A spin-7 Bose gas with collision energies 6, 2, 0, 1, 7, 7, 3, 6: bounds for all particle numbers

N bosons of spin f = 7 share one spatial mode, so each has 15 states. With n_F the number of pairs of total spin F = 0, 2, 4, 6, 8, 10, 12, 14,
H = 6 n₀ + 2 n₂ + n₆ + 7 n₈ + 7 n₁₀ + 3 n₁₂ + 6 n₁₄.
Bound the ground-state energy E_N for every N, and the energy per pair e = lim 2E_N/N².

Bounds are rounded outwards (lower ones down, upper ones up), and the certificate's constant and x_F terms down. Gaps and percentages come from the printed numbers, and pair fractions are rounded to sum to 1.

The energy per pair is linear in the fractions x_F of pairs with each F, and any condensate bounds it from above. In one Zeeman state the x_F are squared Clebsch–Gordan coefficients, and the energies are about 6 for |7⟩, 4.556 for |6⟩, 5.591 for |5⟩, 5.859 for |4⟩, 4.685 for |3⟩, 4.141 for |2⟩, 4.176 for |1⟩ and 4.428 for |0⟩. The lowest has x = (0, 0, 7938/46189, 420/3553, 660/5681, 4752/37145, 3575/22287, 2002/6555). Among all superpositions of two Zeeman states, the following have the two lowest interior minima. The state √p |7⟩ + √(1 − p) |−6⟩ has at most 6 p² + (41/9) (1 − p)² + 2.4353 p(1 − p), which is at most 3.184 at p = 0.411. The state √p |3⟩ + √(1 − p) |−2⟩ has at most 4.68476 p² + 4.14069 (1 − p)² + 5.93282 p(1 − p), which is at most 3.664 at p = 0.406. Varying all 15 amplitudes gives e ≤ 3.184, with x ≈ (0, 0.093, 0.214, 0.139, 0.035, 0.003, 0.167, 0.349).

For k = 1, …, 14, the rank-k multipole's square, N + 2 Σ R_k(F) n_F with the 6j symbol R_k(F) = 15{7 7 F; 7 7 k}, isn't negative. So G_k = Σ R_k(F) x_F ≥ −1/(N − 1), which tends to 0. Minimizing over the x_F under such conditions bounds e from below. Start from e ≥ 0 at x₄ = 1, and each time impose the violated one that gains most. Only the closest runners-up are named, and bounds come from the unrounded minima.
1. G₁ = (−56 x₀ − 53 x₂ − 46 x₄ − 35 x₆ − 20 x₈ − x₁₀ + 22 x₁₂ + 49 x₁₄)/56 is −23/28 there. Imposing G₁ ≥ 0 gives e ≥ 2.029, at x₄ = 11/34 and x₁₂ = 23/34. In its place, G₆ (which was −0.43) would give 0.692, G₁₁ (which was −0.23) would give 0.670 and G₉ (which was −0.28) would give 0.573.
2. G₄ ≈ x₀ + 0.5079 x₂ − 0.1959 x₄ − 0.4307 x₆ + 0.0043 x₈ + 0.3929 x₁₀ − 0.1796 x₁₂ + 0.2583 x₁₄ is −0.185 there. Imposing G₄ ≥ 0 gives e ≥ 2.634, at x₂ ≈ 0.262, x₄ ≈ 0.035 and x₁₂ ≈ 0.703. In its place, G₃ (which was −0.36) would give 2.467, G₁₁ (which was −0.070) would give 2.256 and G₁₂ (which was −0.057) would give 2.083.
3. G₃ = (−18564 x₀ − 12867 x₂ − 2549 x₄ + 6405 x₆ + 7890 x₈ + 81 x₁₀ − 8567 x₁₂ + 8281 x₁₄)/18564 is −0.511 there. Imposing G₃ ≥ 0 gives e ≥ 2.779, at x₂ ≈ 0.0383, x₄ ≈ 0.4266, x₁₂ ≈ 0.1692 and x₁₄ ≈ 0.3659. In its place, G₁₂ (which was −0.075) would give 2.777.
4. G₁₁ ≈ −x₀ + 0.4559 x₂ − 0.2299 x₄ − 0.0426 x₆ + 0.3713 x₈ + 0.1123 x₁₀ + 0.0069 x₁₂ + 5×10⁻⁵ x₁₄ is −0.0794 there. Imposing G₁₁ ≥ 0 gives e ≥ 2.963, at x₂ ≈ 0.1127, x₄ ≈ 0.2011, x₆ ≈ 0.1536, x₁₂ ≈ 0.2037 and x₁₄ ≈ 0.3289. In its place, G₁₂ (which was −0.087) would give 2.954.
5. G₁₀ ≈ x₀ − 0.5065 x₂ + 0.3929 x₄ − 0.3331 x₆ + 0.2083 x₈ + 0.2637 x₁₀ + 0.0296 x₁₂ + 0.0003 x₁₄ is −0.0231 there. Imposing G₁₀ ≥ 0 gives e ≥ 3.029, at x₂ ≈ 0.103, x₄ ≈ 0.217, x₆ ≈ 0.130, x₈ ≈ 0.019, x₁₂ ≈ 0.208 and x₁₄ ≈ 0.323. In its place, G₁₂ (which was −0.0045) would give 2.972.
6. G₁₂ ≈ x₀ − 0.2668 x₂ − 0.1796 x₄ + 0.4002 x₆ + 0.2117 x₈ + 0.0296 x₁₀ + 0.0011 x₁₂ + 5×10⁻⁶ x₁₄ is −0.0102 there. Imposing G₁₂ ≥ 0 gives e ≥ 3.077, at x₀ ≈ 0.004, x₂ ≈ 0.100, x₄ ≈ 0.205, x₆ ≈ 0.136, x₈ ≈ 0.025, x₁₂ ≈ 0.212 and x₁₄ ≈ 0.318.
All 14 now hold. As Σ x_F = 1,
6 x₀ + 2 x₂ + x₆ + 7 x₈ + 7 x₁₀ + 3 x₁₂ + 6 x₁₄ ≥ 3.0777 + 1.911 G₁ + 3.354 G₄ + 0.8572 G₃ + 6.424 G₁₁ + 4.046 G₁₀ + 4.714 G₁₂ + 0.7071 x₁₀,
so for every N, 3.0777 N(N − 1) − 21.3062 N ≤ 2E_N ≤ 3.184 N(N − 1). This certificate is rounded.

Unrounded, the best condensate has, for k ≤ 8, G₁ ≈ 0.0077, G₂ ≈ 0.37, G₃ ≈ 0.048, G₄ ≈ 0.0065, G₅ ≈ 0.15, G₆ ≈ 0.033, G₇ ≈ 0.095, G₈ ≈ 0.025. With its energy rounded up to 3.184, the excess of 0.1063 over 3.0777 comes from the certificate's terms (multiplier times value in the unrounded state), led by 0.8572·0.0477 for G₃ (38%), 3.354·0.00650 for G₄ (21%), 4.046·0.00403 for G₁₀ (15%), 1.911·0.00769 for G₁ (14%) and 6.424·0.00136 for G₁₁ (8%).

Any q of the bosons have at least the q-particle ground energy, so that energy per pair also bounds e. It can be taken for the plain H, or after subtracting the best multiples of the G_k.
q | levels | e ≥, plain | e ≥, with G_k | gap | time
2 | 8 | 0.000 | 3.077 | 7.9% | 2 ms
3 | 32 | 1.287 | 3.077 | 7.9% | 0.3 s
4 | 126 | 1.835 | 3.077 | 7.9% | 1 s
Gaps are shares of 68/15 − 3.184, the gain over the mean pair energy. So 3.077 ≤ e ≤ 3.184. With the energy capped at that upper bound, the linear program proves that the optimal condensate has x₀ ≤ 0.012 and a spin per boson, √(56 G₁), of at most 1.77.

At finite N, the bounds on E_N are:
N | ≥ (same certificate) | ≥ (linear program at this N) | ≤ (diagonalization) | ≤ (condensate)
4 | −24.2 | 7.2 | 11.1 | 19.2
5 | −22.5 | 14.5 | 22.6 | 31.9
6 | −17.8 | 24.9 | 37.4 | 47.8
8 | 0.9 | 54.7 | 74.5 | 89.2